Ground-state conditions that use the Hamiltonian: 8 electrons in 6 orbitals of nitric acid with its H–O1–N–O3 dihedral at 120°

Nitric acid (HNO₃, SMILES O[N+](=O)[O-], with its heavy atoms numbered from the left), turned about its O1–N bond so that the dihedral H–O1–N–O3 is 120° (from 0°). Bond lengths in Å: N–O3 1.19; N–O4 1.18. We keep 8 electrons in 6 atom-centred combinations of RHF/6-31G orbitals, and freeze the other 24. They are 1 = sp(N→O4), 2 = sp(O4→N), 3 = s(O3), 4 = p(N), 5 = p(O4), 6 = p(O3).

H = Σ h_pq E_pq + ½ Σ (pq|rs)(E_pq E_rs − δ_qr E_ps), where E_pq = a_p†a_q + b_p†b_q, and a and b annihilate up and down electrons. Our bounds are for this finite model, defined by these rounded integrals, with h_pq = h_qp, (pq|rs) = (qp|rs) = (rs|pq) and all others zero. Repulsion integrals under 2 were replaced by their mean field. All energies are in millihartree.
h11 = −4197, h22 = −4005, h33 = −4098, h44 = −3806, h55 = −3410, h66 = −3733, h12 = −814, h13 = 45, h14 = 1, h16 = 4, h23 = −14, h24 = −2, h26 = −3, h34 = 2, h45 = −148, h46 = −124, h56 = −22
(11|11) = 1001, (11|22) = 632, (11|33) = 328, (11|44) = 772, (11|55) = 481, (11|66) = 361, (22|22) = 1067, (22|33) = 246, (22|44) = 466, (22|55) = 803, (22|66) = 265, (33|33) = 865, (33|44) = 343, (33|55) = 217, (33|66) = 758, (44|44) = 789, (44|55) = 387, (44|66) = 385, (55|55) = 806, (55|66) = 234, (66|66) = 804
(12|12) = 19, (13|13) = 3, (14|14) = 93, (15|15) = 4, (23|23) = 2, (24|24) = 3, (25|25) = 74, (34|34) = 2, (36|36) = 135, (45|45) = 4, (46|46) = 4
(11|12) = 45, (11|13) = 8, (11|14) = 2, (11|23) = −6, (11|46) = −17, (11|56) = 3, (22|12) = 23, (22|13) = 3, (22|23) = −9, (22|46) = −8, (22|56) = 9, (33|12) = −4, (33|23) = 5, (33|36) = 2, (33|45) = −4, (33|46) = −11, (33|56) = 7, (44|12) = 16, (44|13) = 4, (44|14) = 2, (44|23) = −6, (44|45) = −10, (44|46) = −10, (44|56) = 2, (55|23) = −7, (55|45) = −5, (55|46) = −5, (55|56) = 8, (66|12) = −3, (66|13) = −5, (66|23) = 3, (66|45) = −5, (66|46) = −5, (66|56) = 7
(12|45) = 5, (13|23) = −2, (14|15) = 9, (14|16) = −7, (14|24) = 7, (14|25) = 21, (14|34) = −6, (14|36) = 8, (15|24) = 3, (15|25) = 5, (16|25) = −2, (16|36) = −5, (24|25) = 6, (24|36) = 2, (25|36) = 2, (26|36) = 2, (34|36) = −8

We want to raise a lower bound on the energy E of the lowest singlet by using that it is an eigenstate, and not just any state. The variational 2-RDM (two-electron reduced density matrix) lower bound, or bootstrap, is a semidefinite program. Its unknowns are the one- and two-body moments (expectation values), and it minimizes ⟨H⟩ under conditions that the true state meets. The moments that it finds, the minimizer, need not be those of any state. They can be taken real, and averaged over spin rotations. They obey the sum rules ⟨N⟩ = 8, ⟨E_pq N⟩ = 8⟨E_pq⟩ and ⟨S²⟩ = 0, with ⟨b_p†a_q S₊⟩ = 0 since S₊ = Σ a_p†b_p annihilates a singlet. The usual conditions are ⟨O†O⟩ ≥ 0 for every O that removes two electrons (the P condition), adds two (Q) or moves one (G), and each splits into a singlet and a triplet block by the spin of O. We first tried the removal, attachment and spin-flip conditions below on top of P, Q and G, with thresholds just under the exact ones, but together they closed under 1% of the gap. So, to give them more to do, we start with Q alone. At each step we try further conditions, going on to larger ones, up to a limit, if none gains much. We shortlist them by their results, and from that list keep the cheapest that gains at least half as much as the best.

For orbital 1, say, α1 = a1†a1, β1 = b1†b1, α1′ = 1 − α1, n1 = E11, q1 = n1 − 1, S1 is its spin, and s1 projects on single occupation. A configuration lists the number of electrons in each orbital. The upper bound comes from a trial state, here the lowest singlet eigenvector, at −20269.370. Its main configurations, with their weights rounded down, are 112112 15.7%, 112121 15.1%, 112211 14.0%, 202121 7.6%, 112022 7.4%, 022211 7.1%. Numbers are computed in floating point unless they are called proved. Proved bounds are rounded outwards. Unproved energies and gains can be off by 1 in their last digit, as we round them so that they add up. Working uses the printed numbers, an expectation value given without working uses the unrounded moments, and a 0 may be a small number rounded.

If O takes the state into sectors whose energies are all at least E + Δ, then ⟨O†[H, O]⟩ ≥ Δ⟨O†O⟩. With O a combination of single annihilators (removal) or creators (attachment), this is a matrix condition on the two-body moments, as in the extended Koopmans theorem. For spin flips, O is a combination of the a_p†b_q, and we add the same inequality for O†, which cancels the three-body terms.

We need proved thresholds Δ. The trial state proves E ≤ −20269.369, and P, Q and G prove these bounds on the neighbouring sectors, all rounded outwards.
Removing an electron gives a doublet, at least −19814.346. So removal energies are at least −19814.346 − (−20269.369) ≥ 455.
Adding an electron gives a doublet, at least −20129.704. So attachment energies are at least −20129.704 − (−20269.369) ≥ 139.
Flipping a spin gives a triplet, at least −20104.583. So spin-flip energies are at least −20104.583 − (−20269.369) ≥ 164.

Step 1. Q alone gives −20558.298, which leaves a gap of 288.928. We show a few of the moments, rounded, in units of 10⁻³. We mostly pick ones that differ a lot from the trial state's, or that a test below depends on.
moment | meaning | trial state | minimizer
q5 | excess electrons in p(O4) | 405 | 819
s2 | sp(O4→N) singly occupied | 554 | 1235
s6 | p(O3) singly occupied | 530 | 1025
S1·S2 | spin correlation of sp(N→O4) and sp(O4→N) | −413 | 0
S2·S6 | spin correlation of sp(O4→N) and p(O3) | 0 | −459
S4·S6 | spin correlation of p(N) and p(O3) | −206 | 0
E64 | an electron from p(N) to p(O3) | 652 | 895
Against the trial state, the minimizer changes the terms of H that move no electrons by −444.57. Among the others, it saves most on moving an electron from p(N) to p(O3) (−77.59).

The largest Δ at which each condition holds in the trial state is 523 for removal, 144 for attachment and 171 for spin flips, and in the minimizer 265, 157 and −37. That leaves out the eigenvectors of the right-hand side's matrix with eigenvalues under 0.0001.

At each step we search separately for broken removal, attachment and spin-flip inequalities, and reserve up to two numbered tests for them in this step, and up to one in each later step, even if other kinds of test promise more. To find the other numbered tests, we scan thousands of simple inequalities at the minimizer, and pick a few that it breaks, favouring short ones with a large estimated gain.

(1) This tests the energy of flipping a spin in p(N) and p(O3), with O = a4†b4 + a6†b6. We write out the commutator's largest terms, with the moments as plain numbers, and add the others last.
⟨[O†, [H, O]]⟩ = ⟨171 E54 + 248 S1·S4 − (56/3) E41E24 + (56/3) E14E61 − (28/3) E21 + (28/3) E64 − 14 E65 + …⟩ = 171(0.3437) + 248(−0.1669) − (56/3)(−0.9404) + (56/3)(−0.8944) − (28/3)(0.9414) + (28/3)(0.8945) − 14(−0.4103) + 3.56 ≈ 27.11
⟨O†O + OO†⟩ = ⟨s4 + s6 + (8/3) S4·S6⟩ = 1.8187
With Δ = 164, ⟨[O†, [H, O]]⟩ − Δ⟨O†O + OO†⟩ = 27.11 − 164(1.8187) ≈ −271.16, which is impossible. The trial state gives 44.07.

(2) This tests the energy of removing an electron from p(N) and p(O4), with O = −b4 + b5.
⟨O†[H, O]⟩ = ⟨399.5 s4 − 705.5 E54 + 610.5 E54n5 + 160.75 − 194 q4q6 − 233.75 q2q4 − 618.25 q2 + …⟩ = 399.5(0.7933) − 705.5(0.3437) + 610.5(0.3436) + 160.75 − 194(−0.8188) − 233.75(0.6773) − 618.25(−0.2349) + (−238.98) ≈ 351.74
⟨O†O⟩ = ⟨1 + ½ q4 + ½ q5 − E54⟩ = 1.169
With Δ = 455, ⟨O†[H, O]⟩ − Δ⟨O†O⟩ = 351.74 − 455(1.169) = −180.155, which is impossible. The trial state gives 99.91. Mixing in 180.155/280.065 ≈ 64% of the trial state would repair it, so alone it can close at most that much of the gap.

(3) An orbital that is empty or doubly occupied acts as a spin ½ (Anderson's pseudospin), which adding a pair flips. W = ¼[(n1 − 1)(n2 − 1) − (E12² + E21²)] is a product of the pseudospins of sp(N→O4) and sp(O4→N). It is ¼ or −¾ if neither is singly occupied, and otherwise 0. So W ≥ −¾(1 − s2).
⟨¾(1 − s2) + W⟩ = ⟨¾ − ¾ s2 + ¼ q1q2 − ½ E21²⟩ = 750 − ¾(1235) + ¼(−997) − ½(0) = −425.5, which is impossible. The trial state gives 10.

Erdahl's T2 condition is ⟨O†O + OO†⟩ ≥ 0 for any sum O of products of a creator followed by two annihilators. The three-body terms cancel. Three sets in braces give the orbitals for each of O's three factors. Doublet or quartet limits O to that spin. We can ask that a few orbitals have a positive reduced density matrix, with only the electron numbers and spins that the other orbitals can complete. Its higher moments are new unknowns, shared with any other condition on those orbitals.
A condition's cost is its number of Lagrange multipliers: one for an equation or inequality, and r(r + 1)/2 for each spin block with r rows, which makes 2034 for P, Q and G. Its least eigenvalue is that of its matrix at the current minimizer, in the moments' units, with a row for each distinct product of operators. Its gain is the rise in the bound when we add it and solve again. A density matrix has a row for each allowed state. Higher moments are chosen to make the least eigenvalue as large as possible, even where kept conditions share them.
To search for good orbitals for a type of condition, we estimate the gains of many choices, solve with up to three of the most promising, and list the best. Other candidates may just take the orbitals of a numbered test. In all we solve with 17 conditions, and list 12. From a long list like this one we also drop some at random, but never the best of all.
condition | cost | least eigenvalue | gain
(1) alone | 1 | – | 83.932
(2) alone | 1 | – | 23.662
density matrix of {1,2} | 15 | −246 | 102.520
attachment energies ≥ 139 | 21 | – | 0.000
removal energies ≥ 455 | 21 | – | 28.272
(3) for every choice of orbitals | 30 | – | 101.262
triplet P | 120 | 0.01 | 0.000
quartet T2 on {4,6}†{1,4,5,6}{2,4,5,6} | 210 | −904 | 185.801
singlet P | 231 | −972 | 175.479
spin-flip energies ≥ 164 | 666 | – | 151.766
singlet G | 666 | −1971 | 283.787
triplet G | 666 | −986 | 177.777
We keep quartet T2 on {4,6}†{1,4,5,6}{2,4,5,6}, and the gap falls to 103.127.

Step 2.
moment | meaning | trial state | minimizer
s5 | p(O4) singly occupied | 536 | 603
q1q5 | excess electrons in sp(N→O4) times excess electrons in p(O4) | 63 | 275
S1·S5 | spin correlation of sp(N→O4) and p(O4) | −13 | −64
E41² | a pair from sp(N→O4) to p(N) | −10 | −344
E51E42 | electrons from sp(N→O4) to p(O4) and from sp(O4→N) to p(N) | 13 | −409

(4) This tests the energy of flipping a spin in p(N), p(O4) and p(O3), with O = 3 a4†b4 + 4 a5†b5 + 2 a6†b6.
⟨[O†, [H, O]]⟩ = ⟨−341 E12E54 − 693 E52E14 − (572/3) E21 − (640/3) E51E25 + 234 E64 − 309 E41E52 + 285 E51E42 + …⟩ = −341(0.9752) − 693(−0.4184) − (572/3)(0.9596) − (640/3)(−0.6934) + 234(0.6029) − 309(−0.409) + 285(−0.4087) + 152.46 ≈ 225.81
⟨O†O + OO†⟩ = ⟨9 s4 + 16 s5 + 4 s6 + 32 S4·S5 + 16 S4·S6 + (64/3) S5·S6⟩ = 3.0733
With Δ = 164, ⟨[O†, [H, O]]⟩ − Δ⟨O†O + OO†⟩ = 225.81 − 164(3.0733) ≈ −278.21, which is impossible. The trial state gives 60.39. So alone it can close at most 278.21/338.6 ≈ 82% of the gap.

(5) This tests the amplitude for moving two electrons from sp(N→O4) and sp(O4→N) to p(N) and p(O4) with the T2 operators u = b4†a1a2, v = b1†a2a6 and w = b2†a2a5, writing (u,v) for ⟨u†v + vu†⟩.
(u,u) = ⟨α1α2β4′ + α1′α2′β4⟩ = ⟨β4 + α1α2 − α1β4 − α2β4⟩ = 574 + 3 − 228 − 345 = 4
(v,v) = ⟨β1′α2α6 + β1α2′α6′⟩ = ⟨β1 − β1α2 − β1α6 + α2α6⟩ = 480 − 303 − 361 + 403 = 219
(w,w) = ⟨α2β2′α5 + α2′β2α5′⟩ = ⟨β2 − α2β2 + α2α5 − β2α5⟩ = 521 − 209 + 295 − 305 = 302
(u,v) = ⟨a6†b4†b1a1⟩ = 140
(u,w) = ⟨a5†b4†b2a1⟩ = −204
(v,w) = ⟨−a6†b2†b1a5⟩ = 166
For O = 2u − v + w, (O,O) = 4(4) + 219 + 302 − 4(140) + 4(−204) − 2(166) = −1171, which is impossible. The trial state gives 261. So alone it can close at most 1171/1432 ≈ 82% of the gap.

The stability condition is ⟨[O†, [H, O]]⟩ ≥ 0 for every combination O of the E_pq, which keeps N and S and so can't lower the energy.
We solve with 17 conditions, and list 12.
condition | cost | least eigenvalue | gain
(5) alone | 1 | – | 33.177
(4) alone | 1 | – | 2.029
attachment energies ≥ 139 | 21 | – | 0.091
removal energies ≥ 455 | 21 | – | 0.000
triplet P | 120 | 0.08 | 0.000
quartet T2 on {1,4,5}†{1,4,6}{2,4,6} | 171 | −422 | 48.812
T2 on {1,2,4}†{2}{1,5,6} | 216 | −275 | 42.927
singlet P | 231 | −925 | 56.843
triplet G | 666 | −939 | 60.000
stability condition | 666 | – | 0.158
singlet G | 666 | −833 | 98.719
spin-flip energies ≥ 164 | 666 | – | 43.402
The last addition has cut the gain of removal energies ≥ 455 from 28.272 to 0.000. We keep singlet P, and the gap falls to 46.284.

Step 3.
moment | meaning | trial state | minimizer
q1q2 | excess electrons in sp(N→O4) times excess electrons in sp(O4→N) | −443 | −367
q1q5 | excess electrons in sp(N→O4) times excess electrons in p(O4) | 63 | 174
S1·S2 | spin correlation of sp(N→O4) and sp(O4→N) | −413 | −469
E13 | an electron from s(O3) to sp(N→O4) | −66 | −86
E23 | an electron from s(O3) to sp(O4→N) | 65 | 87

(6) This tests the amplitude for moving a pair from sp(N→O4) to sp(O4→N) with the T2 operators u = b1†a2a5 and v = b2†a1a5.
(u,u) = ⟨β1′α2α5 + β1α2′α5′⟩ = ⟨β1 − β1α2 − β1α5 + α2α5⟩ = 501 − 317 − 399 + 315 = 100
(v,v) = ⟨α1β2′α5 + α1′β2α5′⟩ = ⟨β2 − α1β2 + α1α5 − β2α5⟩ = 504 − 317 + 388 − 304 = 271
(u,v) = ⟨−a2†b2†b1a1⟩ = −184
For O = 4u + 3v, (O,O) = 16(100) + 9(271) + 24(−184) = −377, which is impossible. The trial state gives 223.

Braces limit O to some orbitals.
We solve with 13 conditions, and list 9.
condition | cost | least eigenvalue | gain
(6) with any coefficients | 3 | −18 | 8.088
attachment energies ≥ 139 | 21 | – | 0.009
quartet T2 on {1,2}†{1,5}{2,5} | 21 | −22 | 14.877
removal energies ≥ 455 | 21 | – | 0.000
quartet T2 on {1,2,5} | 45 | −22 | 14.897
triplet P | 120 | 0.18 | 0.000
singlet G | 666 | −61 | 42.762
triplet G | 666 | −9.6 | 3.221
spin-flip energies ≥ 164 | 666 | – | 0.000
We keep singlet G, and the gap falls to 3.522.

Step 4. The unit is now 10⁻⁴.
moment | meaning | trial state | minimizer
S1·S2 | spin correlation of sp(N→O4) and sp(O4→N) | −4127 | −4213
S1·S4 | spin correlation of sp(N→O4) and p(N) | 120 | 202
S2·S4 | spin correlation of sp(O4→N) and p(N) | −126 | −206
S2·S5 | spin correlation of sp(O4→N) and p(O4) | 120 | 197
E41² | a pair from sp(N→O4) to p(N) | −101 | −133
Against the trial state, the minimizer changes the terms of H that move no electrons by −6.95. Among the others, it saves most on moving a pair from sp(N→O4) to p(N) (−0.30), then an electron from s(O3) to sp(N→O4) (−0.24), then a pair from sp(N→O4) to sp(O4→N) (−0.17).

(7) This tests the amplitude for moving an electron from s(O3) to sp(N→O4) with the T2 operators u = b2†a1a2, v = b2†a2a3 and w = b5†a1a5.
(u,u) = ⟨α1α2β2′ + α1′α2′β2⟩ = ⟨β2 + α1α2 − α1β2 − α2β2⟩ = 5016 + 27 − 2836 − 2195 = 12
(v,v) = ⟨α2β2′α3 + α2′β2α3′⟩ = ⟨α2 − α2β2 − α2α3′ + β2α3′⟩ = 5016 − 2195 − 25 + 13 = 2809
(w,w) = ⟨α1α5β5′ + α1′α5′β5⟩ = ⟨β5 + α1α5 − α1β5 − α5β5⟩ = 7010 + 3597 − 3726 − 4297 = 2584
(u,v) = ⟨−a1†a3α2 + a1†a3β2⟩ = −(−342) + (−154) = 188
(u,w) = ⟨−a2†b5†b2a5⟩ = 131
(v,w) = 0
For O = 17u − v − w, (O,O) = 289(12) + 2809 + 2584 − 34(188) − 34(131) + 2(0) = −1985, which is impossible. The trial state gives 1730.

We solve with 9 conditions, and list 8.
condition | cost | least eigenvalue | gain
removal energies ≥ 455 | 21 | – | 0.000
attachment energies ≥ 139 | 21 | – | 0.000
quartet T2 on {4,5,6} | 45 | −6.9 | 0.095
quartet T2 on {1,2,5} | 45 | −3.7 | 0.072
triplet P | 120 | 2.7 | 0.000
T2 on {2,5}†{1,3}{2,5} | 172 | −9.2 | 0.321
spin-flip energies ≥ 164 | 666 | – | 0.000
triplet G | 666 | −34 | 1.645
We keep triplet G, and the gap falls to 1.877.

Step 5. The unit is now 10⁻⁵.
moment | meaning | trial state | minimizer
s1 | sp(N→O4) singly occupied | 55358 | 55648
s2 | sp(O4→N) singly occupied | 55378 | 55651
S1·S4 | spin correlation of sp(N→O4) and p(N) | 1196 | 1516
S2·S5 | spin correlation of sp(O4→N) and p(O4) | 1201 | 1567
E41² | a pair from sp(N→O4) to p(N) | −1011 | −1294

(8) X = q1 + q2, the electrons in sp(N→O4) and sp(O4→N) less 2, takes integer values, so X² ≥ X.
⟨X⟩ = ⟨q1 + q2⟩ = 290 + 303 = 593
⟨X²⟩ = ⟨2 − s1 − s2 + 2 q1q2⟩ = 200000 − 55648 − 55651 + 2(−44076) = 549
⟨½X(X − 1)⟩ = ½(549) − ½(593) = −22, which is impossible. The trial state gives 49. So alone it can close at most 22/71 ≈ 31% of the gap.

T1 is like T2, but for products of three annihilators.
We solve with 20 conditions, and list 11.
condition | cost | least eigenvalue | gain
(8) alone | 1 | – | 0.012
density matrix of {1,2} | 15 | −2.8 | 0.012
attachment energies ≥ 139 | 21 | – | 0.000
removal energies ≥ 455 | 21 | – | 0.000
quartet T2 on {4,5,6} | 45 | −42 | 0.083
triplet P | 120 | 65 | 0.000
T2 on {4,5,6}†{5}{1,2,3} | 216 | −79 | 0.223
T1 on {1,2,3,5} | 220 | −41 | 0.079
quartet T2 on {1,4,5,6} | 300 | −48 | 0.159
density matrix of {2,4,5,6} | 507 | −12 | 0.949
spin-flip energies ≥ 164 | 666 | – | 0.000
We keep the density matrix of {2,4,5,6}, and the gap falls to 0.928.

How much does the threshold matter? The least spin-flip energy, from the sectors' lowest eigenvalues, is 169.8. We impose the spin-flip condition with several thresholds, valid or not.
Δ | bound at the start | with our other additions
−36 | −20558.128 | −20270.298
164 | −20406.532 | −20270.298
175 | −20402.191 | −20270.249
190 | −20396.284 | −20265.229
270 | −20272.191 | over 100 above the trial state
From Δ = 190 on, a result lies above the trial state's −20269.370. So a threshold that is only guessed can give a false bound.

T2′ extends T2 by letting each of its two squares add its own single annihilators, on any of the same orbitals, to O.
Our five additions cost 2280. Leaving out each addition in turn would lose 0.127, 0.287, 29.654, 0.473 and 0.949. For comparison, P, Q and G leave 2.090 alone, or 0.074 with all of T2′.

For the conditions that we kept, the Lagrange multipliers write H as a constant plus terms with nonnegative expectation values (a sum-of-squares certificate, too long to print). Rounding them and the trial state, checking in exact arithmetic and rounding the result outwards proves −20270.298 ≤ E ≤ −20269.369.
Evaluating the certificate in the trial state shows where the remaining gap is, rounded so as to add up: 0.198 in Q, 0.048 in quartet T2 on {4,6}†{1,4,5,6}{2,4,5,6}, 0.017 in singlet P, 0.438 in singlet G, 0.083 in triplet G and 0.144 in the density matrix of {2,4,5,6}.